Stability against breakup of t d π⁻ π⁻ π⁻

Five point charges move in continuous three-dimensional space, with H = Σ pᵢ²/2mᵢ + Σᵢ<ⱼ qᵢqⱼ/rᵢⱼ and ħ = 1. Particles 1 to 5 are t, d, π⁻, π⁻, π⁻, with charges +1, +1, −1, −1, −1 and masses 26.58, 17.75, 1.321, 1.321, 1.321 in muon masses, so that energies are in muonic hartree. Only Coulomb forces act, and nothing decays. E is the bottom of the spectrum, at zero total momentum. No exclusion principle is imposed, as if identical particles were bosons or all had different internal states. Labels such as 13 name groups of particles. Is there a bound state, and by how much?

All bounds are rounded outwards (lower ones down, upper ones up), with T and the required −V rounded up. Percentages come from the printed numbers and, except the first trial function's, are rounded down.

By the HVZ theorem the continuum starts at the lowest breakup into two fragments. A trial energy proves binding only against lower bounds on those. A fragment with no attraction counts as 0, and a pair with attraction −g/r and ν = 1/mᵢ + 1/mⱼ has −g²/(2ν). Triples are bounded below by a verified local energy (Barta) or by their pairs, and quadruples by a splitting into triples or by H₂'s clamped-nuclei curve. Upper bounds come from Gaussians or from their own breakups. Rounded outwards:
13 (t π⁻), 14, 15: g = 1, ν = 1/26.58 + 1/1.321, energy [−0.62923, −0.62922]
23 (d π⁻), 24, 25: g = 1, ν = 1/17.75 + 1/1.321, energy [−0.61475, −0.61474]
123 (t d π⁻), 124, 125: [−0.69787, −0.69627], at least 10% below its pair 13
134 (t π⁻ π⁻), 135, 145: [−0.66561, −0.66235], at least 5.2% below its pair 13
234 (d π⁻ π⁻), 235, 245: [−0.64962, −0.64640], at least 5.1% below its pair 23
1234 (t d π⁻ π⁻), 1235, 1245: [−1.41831, −1.35863]
1345 (t π⁻ π⁻ π⁻): [−0.94545, −0.66235]
2345 (d π⁻ π⁻ π⁻): [−0.92362, −0.64640]

The breakups, up to symmetry, are:
fragments | their charges | energy
1234 + 5 | 0, −1 | [−1.41831, −1.35863]
134 + 25 | −1, 0 | [−1.28036, −1.27709]
234 + 15 | −1, 0 | [−1.27885, −1.27562]
123 + 45 | +1, −2 | [−0.69787, −0.69627]
1345 + 2 | −2, +1 | [−0.94545, −0.66235]
2345 + 1 | −2, +1 | [−0.92362, −0.64640]
345 + 12 | −3, +2 | 0
The lowest is 1234 + 5.

A first trial function is exp(−Σ aᵢⱼrᵢⱼ²), with a₁₃ = a₁₄ = a₁₅ = 0.12, a₂₃ = a₂₄ = a₂₅ = 0.12 and the rest zero. Its kinetic energy is (3/2)Σaν ≈ (3/2)(3 × 0.12 × 0.7946 + 3 × 0.12 × 0.8133) ≈ 0.868. Each ⟨1/r⟩ is √(8/(πΩ)), where Ω is the pair's resistance in a network of conductances aᵢⱼ: Ω₁₂ = 5.556, Ω₁₃ = Ω₁₄ = Ω₁₅ = 5.556, Ω₂₃ = Ω₂₄ = Ω₂₅ = 5.556, Ω₃₄ = Ω₃₅ = Ω₄₅ = 8.333. The potential energy is 0.6770 − 3 × 0.6770 − 3 × 0.6770 + 3 × 0.5528 ≈ −1.727. The total, about −0.859, is 39% short of −1.41831.

Sums of such Gaussians, symmetrized and with every aᵢⱼ locally optimized as a random search adds terms, under a growing cap on their widths, give in ball arithmetic the upper bounds U. Margins are relative, and rounded down.
Gaussians | U | margin below −1.41831 | below −1.35863 (no proof) | seconds
1 | −1.179 | −16.9% | −13.3% | 0.08
4 | −1.387 | −2.21% | 2.08% | 0.3
12 | −1.453 | 2.44% | 6.94% | 2.0
35 | −1.47044 | 3.67% | 8.22% | 5.3
100 | −1.47409 | 3.93% | 8.49% | 15
300 | −1.47464 | 3.97% | 8.53% | 71

U first passes −1.41831 with 12 Gaussians. The system is bound, by at least 0.0563. A separate splitting of H into triples gives E ≥ −2.6881, so the binding energy is at most 1.33.

In the last trial state (⟨1/r⟩ is rounded so as to raise the energy, and ⟨r⟩ is uncertified):
pairs | qᵢqⱼ | ⟨1/r⟩ | ⟨r⟩ | ⟨r⟩ of the pair alone
12 | +1 | 0.75996 | 1.49 | –
13, 14, 15 | −1 | 0.88857 | 1.75 | 1.19
23, 24, 25 | −1 | 0.87611 | 1.77 | 1.22
34, 35, 45 | +1 | 0.52827 | 2.51 | –
Its potential energy is thus V ≤ −2.9492, and its kinetic energy is found to be T ≤ 1.3952/m₁ + 1.3279/m₂ + 0.59329/m₃ + 0.59329/m₄ + 0.59329/m₅. For other masses the same state, best dilated, gives E ≤ −V²/(4T). That proves binding if it's below each breakup whose fragments don't have opposite charges, since a 1/r tail binds any that do. For a fragment of three or more, lighter particles keep the lower bound, and ones f times as heavy at worst multiply it by f. For example:
change | T | E ≤ | those breakups ≥ | verdict
m₁ × 0.8 | 1.4878 | −1.4615 | −1.4184 (1234 + 5) | bound
m₁ × 1.25 | 1.4642 | −1.4850 | −1.7729 (1234 + 5) | undecided
m₂ × 0.8 | 1.4934 | −1.4560 | −1.4184 (1234 + 5) | bound
m₂ × 1.25 | 1.4598 | −1.4895 | −1.7729 (1234 + 5) | undecided
m₃ × 0.8 | 1.5870 | −1.3701 | −1.4184 (1234 + 5) | undecided
m₃ × 1.25 | 1.3849 | −1.5701 | −1.7729 (1234 + 5) | undecided
m₃, m₄ and m₅ × 0.8 | 1.8116 | −1.2002 | −1.4184 (1234 + 5) | undecided
m₃, m₄ and m₅ × 1.25 | 1.2052 | −1.8042 | −1.7729 (1234 + 5) | bound
At the original masses it's enough that −V ≥ 2.8925 > √(4 × 1.4747 × 1.41831). The repulsions add up to at most 2.345 and can only raise thresholds, so they could all be 2.4% stronger.